Freezing one spin at a time: a lower bound for a C₁₂H₁₀ hydrocarbon with one square and one pentagon in the Hubbard model

The molecule is C₁₂H₁₀, with the SMILES C=CC1=C(C2=CC=C2)C=CC1=C. Its 12 carbons, numbered in that order, have one π orbital each, and the 13 bonds are 1–2–…–8, 9–10–11–12, 3–11, 4–9 and 5–8. The Hamiltonian is H = −t Σ hᵢⱼ + U Σ nᵢ↑nᵢ↓, where hᵢⱼ = Σσ (c†ᵢσ cⱼσ + h.c.) hops along a bond. Here t = 1 and U = 1, so energies are in units of t.

We bound E₀, the lowest energy of this finite lattice model with 12 π electrons, from below using only 12×12 matrices.

Bounds are rounded outwards (lower ones down, upper ones up), unless marked “about”. Gaps and percentages come from the printed numbers.

The Hückel levels are −2.418, −1.989, −1.286, −1.076, −0.540, 0 (twice), 0.364, 1.026, 1.632, 1.976 and 2.311, so 12 free electrons leave an open shell, with two in the two orbitals at 0. Minimizing the one-body part and the interaction separately gives about −14.62. From above, the best determinant found, which breaks spin symmetry with |n↑ − n↓| up to 0.56, gives −11.815 and a Lanczos vector of spin 0 over 853,776 determinants gives E₀ ≤ −12.020, a correlation energy of 0.205.

Every multiplet has a state with six electrons of each spin. Write H = H↑ + H↓, where H↑ has the up spins' one-body terms and half of the interaction. The down electrons don't move in H↑ (a Falicov–Kimball model), so its minimum is found by freezing them on six atoms, raising those by 0.5, and filling the lowest six levels. H↓ has the same minimum. There are 924 patterns, in 672 symmetry classes, and all were bounded in interval arithmetic in 0.05 s. These are the lowest eight and the highest two. A bond is cut if just one of its ends holds a frozen electron.

frozen on | equivalent patterns | bonds cut | moving electrons there | energy ≥
{1, 3, 5, 7, 9, 12} | 1 | 12 | 2.00 | −6.1992
{1, 3, 5, 7, 10, 12} | 1 | 12 | 2.02 | −6.1939
{2, 4, 6, 8, 10, 12} | 1 | 12 | 1.98 | −6.1832
{1, 3, 5, 7, 11, 12} | 1 | 9 | 2.12 | −6.1706
{1, 2, 3, 5, 7, 12} | 1 | 8 | 2.15 | −6.1692
{2, 3, 5, 7, 9, 12} | 1 | 11 | 2.06 | −6.1665
{1, 3, 4, 5, 7, 12} | 1 | 9 | 2.13 | −6.1659
{2, 3, 5, 7, 10, 12} | 1 | 11 | 2.07 | −6.1646
{3, 4, 5, 6, 9, 10} | 2 | 5 | 2.73 | −5.8721
{1, 2, 3, 6, 9, 10} | 2 | 6 | 2.70 | −5.8603

With {1, 3, 5, 7, 9, 12} frozen, the filled levels are −2.201, −1.779, −1.095, −0.864, −0.260 and 0, and the next is 0.500. No pattern cuts more than its 12 bonds. Before rounding, the filled levels add up to the table's first energy, so E₀ ≥ 2×(−6.1992) = −12.3984. That closes 85% of the distance from −14.62 to the upper bound and leaves 185% of the correlation energy.

Nothing yet makes the frozen and the moving electrons share one density, as the two spins do at Sᶻ = 0 in any multiplet. Adding Σ wᵢ(nᵢ↑ − nᵢ↓) to H↑ and subtracting it from H↓ leaves H unchanged, and keeps the halves mirror images. A moving electron now pays wᵢ and a frozen one −wᵢ. The table gives mean densities per spin and atom for the pattern above, each rounded on its own, and tuned values of w, with w₁ = 0.

equivalent atoms | frozen | moving | trial state | w
1 | 1 | 0.32 | 0.51 | 0
2 | 0 | 0.60 | 0.50 | −0.03
3 | 1 | 0.38 | 0.53 | 0.02
4 | 0 | 0.61 | 0.51 | −0.04
5 | 1 | 0.31 | 0.48 | −0.1
6, 8 | 0 | 0.78 | 0.50 | −0.05
7 | 1 | 0.29 | 0.48 | −0.08
9 | 1 | 0.43 | 0.52 | −0.01
10 | 0 | 0.63 | 0.52 | −0.01
11 | 0 | 0.59 | 0.50 | −0.05
12 | 1 | 0.27 | 0.45 | −0.1

lowest patterns now | bonds cut | filled levels' sum ≥ | Σw over the pattern | energy ≥
{2, 4, 6, 8, 10, 11} | 12 | −6.4000 | −0.23 | −6.1700
{2, 4, 6, 8, 9, 10} | 9 | −6.3585 | −0.19 | −6.1685
{1, 3, 5, 7, 9, 11} | 12 | −6.3875 | −0.22 | −6.1675
{1, 3, 6, 8, 9, 11} | 11 | −6.3071 | −0.14 | −6.1671
{1, 2, 3, 4, 10, 12} | 6 | −6.3271 | −0.16 | −6.1671
{2, 4, 6, 8, 9, 11} | 12 | −6.3963 | −0.23 | −6.1663

So E₀ ≥ 2×(−6.1700) = −12.3400, and the gap shrinks by 15%, to 156% of the correlation energy. For other U and electron numbers N the same steps give:

U | N | a lowest pattern at w = 0 | bonds cut | E₀ ≥ | with tuned w | E₀ ≤ (determinant)
−4 | 12 | {1, 3, 5, 7, 9, 11} | 12 | −32.025 | −31.965 | −29.610
0.5 | 12 | {1, 3, 5, 7, 9, 12} | 12 | −13.452 | −13.424 | −13.207
2 | 12 | {1, 3, 5, 7, 9, 12} | 12 | −10.598 | −10.528 | −9.154
4 | 12 | {2, 4, 6, 8, 10, 12} | 12 | −8.025 | −7.968 | −5.575
8 | 12 | {2, 4, 6, 8, 10, 12} | 12 | −5.146 | −5.137 | −2.945
16 | 12 | {2, 4, 6, 8, 10, 12} | 12 | −2.863 | −2.861 | −1.493
1 | 10 | {5, 6, 7, 8, 12} | 2 | −13.192 | −12.719 | −12.431
1 | 14 | {2, 4, 5, 7, 9, 10, 11} | 9 | −11.148 | −10.786 | −10.454